Two electrons on a sphere, between two solvable couplings

Two electrons on the surface of a sphere in ℝ³ have H = −½(∇₁² + ∇₂²) + V, with V = 15/r along the chord r, for unit radius. For a radius of 15 bohr the energy is E/225 hartree. E is the lowest level of symmetry ¹D°, whose states are functions of r times (x₁y₂ − x₂y₁)(z₁ − z₂) + (x₁z₂ − x₂z₁)(y₁ − y₂).

Bounds are rounded outwards (lower ones down, upper ones up), and λ's fraction of the way between the solvable couplings is rounded down. Relative errors come from the printed numbers.

Write the state as f(r) times the free state with orbital momenta 1 and 2. On f, H = 4 + K + V, and means ⟨…⟩ have the weight r⁵(4 − r²) on [0, 2]. Here Krᵏ = ¼k(k + 8) rᵏ − k(k + 4) rᵏ⁻². With V = λ/r and ε = E − 4, f = Σcₖrᵏ needs k(k + 4)cₖ = λcₖ₋₁ + [¼(k − 2)(k + 6) − ε]cₖ₋₂, with c₀ = 1.

To end at degree 3 the series needs ε = 33/4, and then c₁ = (1/5)λ, c₂ = −11/16 + (1/60)λ², c₃ = −(151/1680)λ + (1/1260)λ³ and c₄ = 143/2048 − (121/26880)λ² + (1/40320)λ⁴. The largest zero of c₄, λ² = 363/4 + √(21681/4), λ ≈ 12.8208, gives the nodeless ground state f ≈ 1 + 2.564r + 2.052r² + 0.5202r³.

To end at degree 4 the series needs ε = 12, and then c₁ = (1/5)λ, c₂ = −1 + (1/60)λ², c₃ = −(59/420)λ + (1/1260)λ³, c₄ = 7/32 − (9/1120)λ² + (1/40320)λ⁴ and c₅ = (167/10080)λ − (37/151200)λ³ + (1/1814400)λ⁵. The largest zero of c₅, λ² = 222 + √19224, λ ≈ 18.9908, gives likewise f ≈ 1 + 3.798r + 5.011r² + 2.768r³ + 0.5466r⁴.

ε(λ) is concave, being a minimum of linear functions, and λ = 15 lies at least 0.35319 of the way from 12.8208 to 18.9908, so ε ≥ 33/4 + 0.35319 × 15/4 ≥ 9.574. The two exact states, used as trial states, give the tangents 33/4 + 2.1792 × 0.61568 ≤ 9.5917 and 12 − 3.9908 × 0.60084 ≤ 9.6022, whose slopes are their means of 1/r.

At λ = 15 itself, take ε = 9.49, the best from a scan, and stop at degree 4, working with exact coefficients and rounding only for display:
f ≈ 1 + 3r + 2.9592r² + 1.0794r³ + 0.090763r⁴
(K + V − 9.49)f ≈ 0.02298r³ + 0.2278r⁴.
Both are positive, so Barta gives ε ≥ 9.49.
With 10.02 and degree 3:
f ≈ 1 + 3r + 2.915r² + 0.97214r³
(K + V − 10.02)f ≈ −0.05116r² − 1.721r³.
Their signs differ everywhere, so the mean energy is lower and ε ≤ 10.02.

⟨Krᵏ⟩ = 0 and ⟨r⟩ = 32/21 give ⟨r²⟩ = 12/5, ⟨r³⟩ = 128/33, ⟨r⁴⟩ = 32/5, ⟨r⁵⟩ = 1536/143, ⟨r⁶⟩ = 128/7, ⟨r⁷⟩ = 2048/65 and ⟨r⁸⟩ = 384/7. So Barta's unrounded f has ⟨f²⟩ ≈ 334.06, mean 9.49 + 0.0951577 and variance 0.0004841. The series ends at degree 4 with one change of sign at λ ≈ 9.130, where the second level is therefore at least 12, and it rises with λ, so Temple subtracts 0.0004841/(12 − 9.5851577).

Against the estimate ε ≈ 9.58508490 from 14 powers:
method | ε | relative error
chord | ≥ 9.574 | 0.12%
series of degree 4 | ≥ 9.49 | 0.99%
Temple | ≥ 9.58495 | 0.0014%
better tangent | ≤ 9.5917 | 0.069%
series of degree 3 | ≤ 10.02 | 4.5%
mean of Barta's f | ≤ 9.585158 | 0.00076%
Hence 13.58495 ≤ E ≤ 13.585158.